Bounds from concavity in the Hubbard model of poly(m-phenylene)

An infinite chain of C6H4 units is modelled by one π orbital on each of the sites A, B, C, D, E, F (carbon). Each cell's bonds, with the far end's cell offset in brackets, are of four types:
  α: A–B, B–C, with t = 2.4
  β: A–F, C–D, with t = 2.4
  γ: D–E, E–F, with t = 2.4
  δ: C–A(1), with t = 2.2
Coordination numbers are 3 for A and C, and 2 for B, D, E and F.

  H = −Σ_bonds t T_ij + Σ_sites (U/2) q_i²,

with T_ij = Σ_σ (c†_iσ c_jσ + h.c.) and q_i = n_i − 1. Here U = 6. Energies are in eV. There is n = 1 electron per site, and e is the ground-state energy per site. What do energy bounds at other values of U prove about w = ⟨∂H/∂U⟩ per site, in any ground state at U = 6?

Bounds on e and w are rounded outwards (lower ones down, upper ones up). Gaps come from the printed numbers.

Here w = (1/6)⟨q_i² on A and C⟩ + (1/12)⟨q_i² on B⟩ + (1/6)⟨q_i² on D and F⟩ + (1/12)⟨q_i² on E⟩, averaged over equivalent terms. The ground state at U = 6 is a trial state at any other U, so e(U) ≤ e(6) + (U − 6)w. A lower bound at a larger U therefore limits w from below, and one at a smaller U from above.

Lower bounds come from Anderson's argument. In a symmetry-averaged state equivalent terms have equal means, so one cell of H has the same mean as any cluster operator h with the same total coefficient for each type of term. That mean is at least the lowest level of h over all particle numbers, or the sum of these if several clusters share h. The equivalent sites are A ~ C and D ~ F. The coefficients are optimized on the sites B0 C0 D0 A1 (I) and A0 D0 E0 F0 (II), and then on C0 A1 B1 C1 D1 E1 F1 A2, in 5 s a point. Sites are named by position, so B1 is site B of cell 1. Upper bounds are from matrix-product states of bond dimension up to 56. The gap between the two is given relative to the energy that the upper bound gains over uncorrelated sites, filled at random so as to minimize just the on-site terms. These have energy 0.

At U = 6, with sites numbered from 1 as listed, the coefficients on four sites round to
  h on I = −4.8 T_12 − 3.86 T_23 − 2.2 T_24 + 6.64 q_2² − 0.06 q_4² + 3 q_1² + 0.33 q_3².
  h on II = −0.94 T_14 − 1.95 T_23 − 2.85 T_34 − 0.58 q_1² + 1.62 q_2² + 4.05 q_4² + 3 q_3².
With 0, 1, 2, … electrons the lowest levels are about 9.91, −1.32, −8.48, −9.181, −9.179, −9.181, −8.48, −1.32, 9.91 on I; 8.09, 1.28, −3.49, −4.862, −4.862, −4.862, −3.49, 1.28, 8.09 on II. The proved minima give e ≥ [−9.1809 − 4.8621]/6 = −2.3405. A separate certificate, not shown, has less rounded coefficients, and its own minima over all particle numbers give −2.3403.

At U = 12, the coefficients on four sites round to
  h on I = −4.8 T_12 − 3.33 T_23 − 2.2 T_24 + 12.63 q_2² − 0.14 q_4² + 6 q_1² + 0.96 q_3².
  h on II = −1.47 T_14 − 1.68 T_23 − 3.12 T_34 − 0.49 q_1² + 1.88 q_2² + 9.16 q_4² + 6 q_3².
The levels are about 19.45, 3.47, −4.87, −6.091, −6.089, −6.091, −4.87, 3.47, 19.45 on I; 16.55, 5.26, −1.64, −3.470, −3.472, −3.470, −1.64, 5.26, 16.55 on II. The proved minima give e ≥ [−6.0907 − 3.4722]/6 ≥ −1.5939. A separate certificate with less rounded coefficients gives −1.5936.

The table's other lower bounds, including all those on 8 sites, come from separate certificates that are not shown. Unless stated otherwise, what follows uses the better lower bound in each row.
U | lower bound, 4 sites | lower bound, 8 sites | upper bound | gap
0 | −3.5100 | −3.3348 | – | –
1.5 | −3.1730 | −2.9764 | – | –
3 | −2.8668 | −2.6483 | −2.6385 | 0.37%
4.5 | −2.5897 | −2.3512 | – | –
6 | −2.3403 | −2.0856 | −2.0718 | 0.67%
9 | −1.9201 | −1.6492 | – | –
12 | −1.5936 | −1.3295 | −1.3154 | 1.1%
18 | −1.1509 | −0.9349 | – | –
24 | −0.8840 | −0.7153 | – | –

The chords from U = 6 are:
  to 0: w ≤ (−2.0718 + 3.3348)/6 ≤ 0.211
  to 1.5: w ≤ (−2.0718 + 2.9764)/4.5 ≤ 0.202
  to 3: w ≤ (−2.0718 + 2.6483)/3 ≤ 0.193
  to 4.5: w ≤ (−2.0718 + 2.3512)/1.5 ≤ 0.187
  to 9: w ≥ (−1.6492 + 2.0718)/3 ≥ 0.140
  to 12: w ≥ (−1.3295 + 2.0718)/6 ≥ 0.123
  to 18: w ≥ (−0.9349 + 2.0718)/12 ≥ 0.094
  to 24: w ≥ (−0.7153 + 2.0718)/18 ≥ 0.075
So 0.140 ≤ w ≤ 0.187, from U = 9 and 4.5. The trial state has 0.168 (uncertified). With four sites the range is 0.079 to 0.240.

At U = 3 the best chords go to 4.5 and 1.5: w ≥ (−2.3512 + 2.6385)/1.5 ≥ 0.191 and w ≤ (−2.6385 + 2.9764)/1.5 ≤ 0.226, against 0.210 in the trial state.
At U = 12 the best chords go to 18 and 9: w ≥ (−0.9349 + 1.3154)/6 ≥ 0.063 and w ≤ (−1.3154 + 1.6492)/3 ≤ 0.112, against 0.089 in the trial state.
Thus w falls by at least 0.079 from U = 3 to 12. Concavity also fills in the table: e(7.5) is at least the average of −2.0856 and −1.6492, so at least −1.8674, and at most −2.0718 + 1.5 × (0.187) ≤ −1.7913 eV.